The equation of state of the Hubbard model on the diamond chain

Spin-½ electrons move on an infinite one-dimensional lattice with sites A, B and C in each cell. Each cell's bonds, with the far end's cell offset in brackets, are A–B, A–C, B–A(1), C–A(1). Coordination numbers are 4 for A, and 2 for B and C.

  H = −Σ_bonds t T_ij + Σ_sites U d_i,

with T_ij = Σ_σ (c†_iσ c_jσ + h.c.), n_i = n_i↑ + n_i↓ and d_i = n_i↑ n_i↓. Here t = 1 and U = 4. Let e(n) be the ground-state energy per site at n electrons per site. What do bounds on it prove about the chemical potential, the charge gap at n = 2/3 and phase separation?

Bounds are rounded outwards (lower ones down, upper ones up), and the lines' intercepts down. Percentages come from the printed numbers.

Lower bounds come from Anderson's argument. In a symmetry-averaged state equivalent terms have equal means, so one cell of H − μ Σ n_i has the same mean as any cluster operator h with the same total coefficient for each type of term. That mean is at least the lowest level of h over all particle numbers. The equivalent sites are B ~ C. The coefficients are optimized on the sites A0 B0 C0 A1, and then on A0 B0 C0 A1 B1 C1 A2 B2, there with T_ij and S_i·S_j allowed on further pairs (S_i the spin at i), in 24 s a point. Sites are named by position, so B1 is site B of cell 1. Upper bounds are from matrix-product states of bond dimension up to 56. The gap between the two is given relative to the energy that the upper bound gains over uncorrelated sites, filled at random so as to minimize just the on-site terms.

At n = 2/3, with sites numbered from 1 as listed, the coefficients on four sites, at μ = 0.72, round to
  h = −4(T_12 + T_13 + T_24 + T_34)/4 + 4(d_1 + d_4)/2 + 8(d_2 + d_3)/2 − 0.72(n_1 + n_4)/2 − 1.44(n_2 + n_3)/2.
With 0, 1, 2, … electrons the lowest levels are about 0.00, −2.55, −4.608, −4.600, −4.609, −3.20, −1.03, 3.06, 7.68. The proved minimum gives e ≥ [−4.6089 + 0.72 × 2]/3 ≥ −1.057.

The table's other lower bounds, including all those on 8 sites, come from separate certificates that are not shown. Unless stated otherwise, what follows uses the better lower bound in each row. Each certificate holds at every density, as a line of slope μ below e(n).
n | lower bound, 4 sites | lower bound, 8 sites | upper bound | uncorrelated sites | gap | the better bound's line
1/6 | −0.472 | −0.459 | −0.443 | 0 | 3.6% | −0.04 − 2.519n
1/3 | −0.871 | −0.806 | −0.770 | 0 | 4.7% | −0.292 − 1.544n
1/2 | −1.175 | −0.975 | −0.925 | 0 | 5.4% | −0.831 − 0.289n
2/3 | −1.057 | −0.956 | −0.915 | 0 | 4.5% | −1.439 + 0.724n
5/6 | −0.937 | −0.829 | −0.775 | 0 | 7.0% | −1.482 + 0.783n
1 | −0.809 | −0.650 | −0.616 | 0 | 5.5% | −2.65 + 2n
7/6 | −0.270 | −0.163 | −0.107 | 0.667 | 7.2% | −3.917 + 3.217n
Exactly, e(0) = 0 and e(2) = 4.

Since e is convex, its slopes on either side of n lie between those of any chords to a lower and a higher density. The best chords give:
  n = 1/6: μ ≥ (−0.459 − 0)/(1/6) ≥ −2.76 and μ ≤ (−0.770 + 0.459)/(1/6) ≤ −1.86
  n = 1/3: μ ≥ (−0.806 + 0.443)/(1/6) ≥ −2.18 and μ ≤ (−0.925 + 0.806)/(1/6) ≤ −0.71
  n = 1/2: μ ≥ (−0.975 + 0.770)/(1/6) ≥ −1.23 and μ ≤ (−0.915 + 0.975)/(1/6) ≤ 0.36
  n = 2/3: μ ≥ (−0.956 + 0.925)/(1/6) ≥ −0.19 and μ ≤ (−0.616 + 0.956)/(1/3) ≤ 1.02
  n = 5/6: μ ≥ (−0.829 + 0.915)/(1/6) ≥ 0.51 and μ ≤ (−0.616 + 0.829)/(1/6) ≤ 1.28
  n = 1: μ ≥ (−0.650 + 0.915)/(1/3) ≥ 0.79 and μ ≤ (−0.107 + 0.650)/(1/6) ≤ 3.26
  n = 7/6: μ ≥ (−0.163 + 0.616)/(1/6) ≥ 2.71 and μ ≤ (4 + 0.163)/(5/6) ≤ 5.00
The charge gap at n = 2/3, the jump of the slope, is at most 1.02 + 0.19 = 1.21. Chords cannot show that it is positive.

If two densities coexist, e is linear between them. That rules out these pairs, and any that enclose them:
  0 and 1/3: mixed with weights 1/2 and 1/2, they have energy at least −0.403, but e(1/6) ≤ −0.443;
  1/6 and 1/2: mixed with weights 1/2 and 1/2, they have energy at least −0.717, but e(1/3) ≤ −0.770;
  1/3 and 2/3: mixed with weights 1/2 and 1/2, they have energy at least −0.881, but e(1/2) ≤ −0.925;
  1/2 and 5/6: mixed with weights 1/2 and 1/2, they have energy at least −0.902, but e(2/3) ≤ −0.915;
  5/6 and 7/6: mixed with weights 1/2 and 1/2, they have energy at least −0.496, but e(1) ≤ −0.616;
  1 and 2: mixed with weights 5/6 and 1/6, they have energy at least 0.125, but e(7/6) ≤ −0.107.

At a given μ the density minimizes e − μn. A line a + sn and a trial value Φ of e − μn then require a + (s − μ)n ≤ Φ.
  At μ = −1.5 the state with n = 1/3 reaches −0.270, so n ≥ (−0.270 + 0.040)/(−2.519 + 1.5) ≥ 0.22 and n ≤ (−0.270 + 0.831)/(−0.289 + 1.5) ≤ 0.47.
  At μ = 0 the state with n = 1/2 reaches −0.925, so n ≥ (−0.925 + 0.292)/(−1.544) ≥ 0.40 and n ≤ (−0.925 + 1.439)/0.724 ≤ 0.71.
  At μ = 1 the state with n = 1 reaches −1.616, so n ≥ (−1.616 + 1.439)/(0.724 − 1) ≥ 0.64 and n ≤ (−1.616 + 2.650)/(2 − 1) ≤ 1.04.
  At μ = 2 the state with n = 1 reaches −2.616, so n ≥ (−2.616 + 1.482)/(0.783 − 2) ≥ 0.93 and n ≤ (−2.616 + 3.917)/(3.217 − 2) ≤ 1.07.